Choosing moments to bound the energy of a seven-site cluster with 11 bonds in the Hubbard model

The seven sites have one orbital each, and the 11 bonds are 1–2–3–4–5, 6–7, 1–3, 1–5, 1–6, 1–7, 3–7 and 4–6. The Hamiltonian is H = −t Σ hᵢⱼ + Σ εᵢnᵢ + U Σ nᵢ↑nᵢ↓, where hᵢⱼ = Σσ (c†ᵢσ cⱼσ + h.c.) hops along a bond. Here t = 1 and U = 4, so energies are in units of t. The site energy εᵢ is 2 on site 3, and 0 elsewhere.

E₀ is the lowest energy of this finite lattice model with four electrons. Which of 10 families of constraints raise a lower bound on it most?

Bounds are rounded outwards (lower ones down, upper ones up), and in the table of candidates, shares between 1.5% and 2% are rounded down. Unless stated otherwise, gaps and percentages come from the printed numbers.

The one-electron levels are −3.090, −0.809, −0.507, 0.279, 0.884, 1.933 and 3.308, so four free electrons close a shell below a gap of 0.302, at a total of −7.80. With the interaction, the best determinant found, with Sᶻ = 1, gives E₀ ≤ −5.927, and a Lanczos vector of spin 0 over 441 determinants gives E₀ ≤ −6.334. Their difference, 0.407, serves as the correlation energy.

A ground state makes the matrix ⟨A†B⟩ positive semidefinite for A, B in any list of operators, and has ⟨A†(Σnᵢ − 4)⟩ = 0, so the least ⟨H⟩ under these conditions is a lower bound. The first list has 1, cᵢσ, nᵢ, nᵢ↑nᵢ↓, cᵢ↑cᵢ↓, the spins Sᵢ and their adjoints. Averaging over spin rotations leaves 161 unknown moments, and the bound is −7.797. No state has the optimal moments found. They make site 4 empty, single and double with probabilities p₀ = 0.000, p₁ = 1.000 and p₂ = 0.000, for which Cauchy–Schwarz limits √(⟨h₃₄⟩² + ⟨h₄₅⟩² + ⟨h₄₆⟩²) to √(8p₁)(√p₀ + √p₂) = 0.00, yet they have √(0.099² + 1.576² + 0.930²) = 1.83.

At site 4 the equations of motion are
  [c₄↑, H] = −c₃↑ − c₅↑ − c₆↑ + 4n₄↓c₄↑,
  [n₄↓c₄↑, H] = 4n₄↓c₄↑ − (n₄↓c₃↑ − S⁻₄c₃↓ + c†₃↓c₄↑c₄↓) − (n₄↓c₅↑ − S⁻₄c₅↓ + c†₅↓c₄↑c₄↓) − (n₄↓c₆↑ − S⁻₄c₆↓ + c†₆↓c₄↑c₄↓).
They suggest some of these 10 candidates, each taken together with adjoints, spin-rotated images and i ↔ j:
- Hubbard operators: nᵢ↓cᵢ↑ on the 7 sites
- hops: Σσ c†ᵢσ cⱼσ on the 11 bonds
- singlet pairs: cᵢ↑cⱼ↓ − cᵢ↓cⱼ↑ on the 11 bonds
- spin-dressed electrons: Sᶻᵢcⱼ↑ + S⁻ᵢcⱼ↓ on the 11 bonds
- charge-dressed electrons: nᵢcⱼ↑ on the 11 bonds
- spin-3/2 operators: S⁺ᵢcⱼ↓ on the 11 bonds
- assisted hops: Σσ (nᵢ,−σ − ½)c†ᵢσ cⱼσ on the 11 bonds
- distant spin dressings: Sᶻᵢcₖ↑ + S⁻ᵢcₖ↓ on the 10 pairs i, k two bonds apart
- distant charge dressings: nᵢcₖ↑ on the 10 pairs i, k two bonds apart
- two-site density matrices: ρ ⪰ 0 on the 11 bonds

Each round tries every candidate left. The table gives the share of the remaining gap that it closes, and the best is kept. A row ends when its family is kept. Nothing tried in round 6 reaches 2%, so we stop there. Figures for sets whose bounds aren't printed use unrounded values.

candidate | round 1 | round 2 | round 3 | round 4 | round 5 | round 6
Hubbard operators | 51%
hops | 10% | 0.1% | 5% | 4% | 5% | 0%
singlet pairs | 10% | 0.3% | 0.1% | 0% | 0% | 0%
spin-dressed electrons | 0% | 65%
charge-dressed electrons | 10% | 37% | 21% | 22%
spin-3/2 operators | 0% | 0% | 5% | 1.5% | 1% | 1%
assisted hops | 32% | 20% | 6% | 3% | 1.5% | 0%
distant spin dressings | 0% | 51% | 54%
distant charge dressings | 1% | 18% | 14% | 17% | 41%
two-site density matrices | 26% | 21% | 5% | 2% | 0.1% | 0.1%

round | added | moments | largest block | seconds for the kept set | E₀ ≥ | gap/correlation energy
1 | Hubbard operators | 224 | 14 | 0.07 | −7.047 | 175%
2 | spin-dressed electrons | 619 | 36 | 0.2 | −6.587 | 62%
3 | distant spin dressings | 1169 | 56 | 1.4 | −6.451 | 29%
4 | charge-dressed electrons | 1871 | 78 | 4.0 | −6.425 | 22%
5 | distant charge dressings | 2149 | 91 | 11 | −6.388 | 13%

The spin-dressed electrons work together with the Hubbard operators: they raise the bound by under 0.001 in round 1, but by 0.460 in round 2. Once the spin-dressed electrons are in, the gain from charge-dressed electrons falls from 0.262 to 0.054. Leaving one family out of the final set multiplies its gap by 13 (Hubbard operators), 3.0 (spin-dressed electrons), 2.8 (distant spin dressings), 1.80 (charge-dressed electrons) and 1.69 (distant charge dressings).

Here are some uncertified moments of the optima found, beside the trial state's. Spin correlations are left out where the energy needn't fix them yet.

moment | round 1 | round 2 | round 5 | trial state
⟨n₁⟩ | 0.605 | 0.611 | 0.614 | 0.602
⟨n₂⟩ | 0.621 | 0.713 | 0.698 | 0.700
⟨n₃⟩ | 0.240 | 0.256 | 0.255 | 0.256
⟨n₄⟩ | 0.665 | 0.625 | 0.627 | 0.662
⟨n₅⟩ | 0.639 | 0.642 | 0.648 | 0.684
⟨n₁↑n₁↓⟩ | 0.032 | 0.047 | 0.051 | 0.051
⟨n₂↑n₂↓⟩ | 0.007 | 0.016 | 0.018 | 0.018
⟨n₃↑n₃↓⟩ | 0.004 | 0.007 | 0.008 | 0.008
⟨n₄↑n₄↓⟩ | 0.009 | 0.023 | 0.029 | 0.044
⟨n₅↑n₅↓⟩ | 0.007 | 0.013 | 0.017 | 0.021
⟨h₁₂⟩ | 0.960 | 0.880 | 0.845 | 0.795
⟨h₁₃⟩ | 0.756 | 0.745 | 0.749 | 0.742
⟨h₁₅⟩ | 0.430 | 0.466 | 0.408 | 0.297
⟨h₁₆⟩ | 0.625 | 0.657 | 0.689 | 0.746
⟨h₁₇⟩ | 0.841 | 0.875 | 0.900 | 0.997
⟨S₁·S₂⟩ | – | −0.102 | −0.097 | −0.076
⟨S₁·S₃⟩ | – | −0.068 | −0.068 | −0.064
⟨S₁·S₅⟩ | – | −0.050 | −0.022 | −0.016
⟨S₁·S₆⟩ | – | −0.060 | −0.059 | −0.069

The mean occupations per one-electron orbital, each rounded on its own, are:

level | round 1 | round 2 | round 5 | trial state
−3.090 | 1.948 | 1.921 | 1.911 | 1.911
−0.809 | 1.191 | 1.218 | 1.225 | 1.482
−0.507 | 0.849 | 0.728 | 0.691 | 0.384
0.279 | 0.008 | 0.084 | 0.100 | 0.130
0.884 | 0.002 | 0.028 | 0.040 | 0.050
1.933 | 0.001 | 0.015 | 0.026 | 0.030
3.308 | 0.001 | 0.005 | 0.008 | 0.012

With the multipliers checked in interval arithmetic, the families kept give −6.388 ≤ E₀ ≤ −6.334. For other values of U, here is the bracket with the first list and Hubbard operators, and the share of it that one more family closes.

U | −8 | −2 | 1 | 2 | 8 | 16
E₀ ≤ | −18.499 | −9.605 | −7.237 | −6.844 | −5.807 | −5.371
E₀ ≥ | −19.072 | −9.920 | −7.421 | −7.265 | −6.784 | −6.534
hops | 0% | 0% | 0% | 0% | 0.2% | 0%
singlet pairs | 0% | 0% | 0% | 0% | 1% | 0.4%
spin-dressed electrons | 18% | 27% | 70% | 68% | 64% | 62%
charge-dressed electrons | 42% | 36% | 48% | 40% | 38% | 40%
spin-3/2 operators | 0% | 0% | 0% | 0% | 0% | 0%
assisted hops | 5% | 1% | 17% | 18% | 25% | 29%
distant spin dressings | 9% | 33% | 60% | 55% | 44% | 33%
distant charge dressings | 19% | 37% | 24% | 21% | 15% | 10%
two-site density matrices | 6% | 3% | 25% | 22% | 22% | 20%